A lower bound worked in full for GeF₂, (4e, 3o)

The model geometry is C2v, with these bond lengths in Å: each Ge–F 1.75. Angle: F1–Ge–F2 97°. H is the Coulomb Hamiltonian of 4 electrons in the 3 natural orbitals of a ¹A₁ CASSCF/cc-pVDZ solution, with 23 inner orbitals (12 a₁, 1 a₂, 3 b₁, 7 b₂) kept full.

Orbitals (C2v labels; main atomic weights; outer means beyond the valence shells):
1 (b₁): π(Ge–F); F 2p 91%
2 (a₂): nonbonding π; F 2p 99%
3 (b₁): partly outer F p

With E_pq = Σ_σ a†_pσ a_qσ, and leaving out the constant energy of the nuclei and inner orbitals, H = Σ h_pq E_pq + ½ Σ (pq|rs)(E_pq E_rs − δ_qr E_ps). The integrals below, rounded to whole millihartrees (mEh), define this finite model, whose lower bounds say nothing about the continuum. Those not related to them by permutation symmetry are zero.
h₁₁ = −1847, h₂₂ = −1861, h₃₃ = −767, h₁₃ = −243
(11|11) = 497, (22|22) = 535, (33|33) = 404, (11|22) = 515, (11|33) = 430, (22|33) = 440
(12|12) = 312, (13|13) = 92, (23|23) = 101
(11|13) = 118, (12|23) = 145, (13|22) = 131, (13|33) = 82

Enclose its lowest singlet energy E by a trial state and a certificate short enough to check.

Energy bounds are rounded outwards (lower ones down, upper ones up), and floors on eigenvalues are rounded down. Gaps come from the printed energies.

The determinant Φ with occupations |220⟩ has E₀ = 2h₁₁ + 2h₂₂ + (11|11) + (22|22) + 4(11|22) − 2(12|12) = −4948. These orthogonal functions have its spin:
E₃₂²Φ/2, with coupling to Φ (23|23) = 101, lies −2h₂₂ + 2h₃₃ − (22|22) + (33|33) − 4(11|22) + 4(11|33) + 2(12|12) − 2(13|13) = 2157 above it
E₃₁²Φ/2, with coupling to Φ (13|13) = 92, lies −2h₁₁ + 2h₃₃ − (11|11) + (33|33) − 4(11|22) + 4(22|33) + 2(12|12) − 2(23|23) = 2189 above it
On Φ and these, H − E₀ has the lower triangle [0; 101, 2157; 92, 312, 2189]. The coefficients 1, −0.04, −0.04 give E ≤ −4948 − 7.488/1.0032 ≤ −4955.46. Full CI, which is numerically exact, gives E ≤ −4955.500, so the correlation energy E₀ − E is 7.500 mEh.

On 4 electrons, H is a sum over pairs of K = (h + h′)/3 + v, where h and h′ act on the pair's two electrons and v is their repulsion. A singlet has on average 3 singlet and 3 triplet pairs. Each costs at least K's lowest eigenvalue for its spin (the D condition). The normalized pair 11 has 2×(−1847)/3 + 497 = −734.3, and 12 has (−1847 − 1861)/3 + 515 ± 312. Here are K's blocks, as rounded lower triangles, each with a floor on its eigenvalues that was proved by exact elimination.
Singlet 11, 13, 22, 33: [−734.3; 52.3, −349.3; 312.0, 205.1, −705.7; 92.0, 1.4, 101.0, −107.3] ≥ −1049.1
Singlet 12, 23: [−409.0; 195.0, −335.0] ≥ −570.5
Triplet 12, 23: [−1033.0; 95.0, −537.0] ≥ −1050.6
Triplet 13: at least −533.4
So E ≥ −3×1049.1 − 3×1050.6 = −6299.1, a gap of 17915% of the correlation energy.

Holes give the Q condition. The full shell has the Fock elements F₁₁ = −1847 + 497 + 2×515 − 312 + 2×430 − 92 = 136, F₂₂ = −1861 + 535 + 2×515 − 312 + 2×440 − 101 = 171, F₃₃ = −767 + 404 + 2×430 − 92 + 2×440 − 101 = 1184 and F₁₃ = 74, and the energy tr(h + F) = −2984. Its 2 holes have −F for h and the same repulsion, and form one singlet pair.
Singlet 11, 13, 22, 33: [225.00; 62.23, −798.00; 312.00, 205.06, 193.00; 92.00, 11.31, 101.00, −1964.00] ≥ −1971.51
Singlet 12, 23: [520.00; 202.00, −814.00] ≥ −843.92
So E ≥ −2984 − 1971.51 = −4955.51, which is exact but for rounding, since any state of one pair is allowed.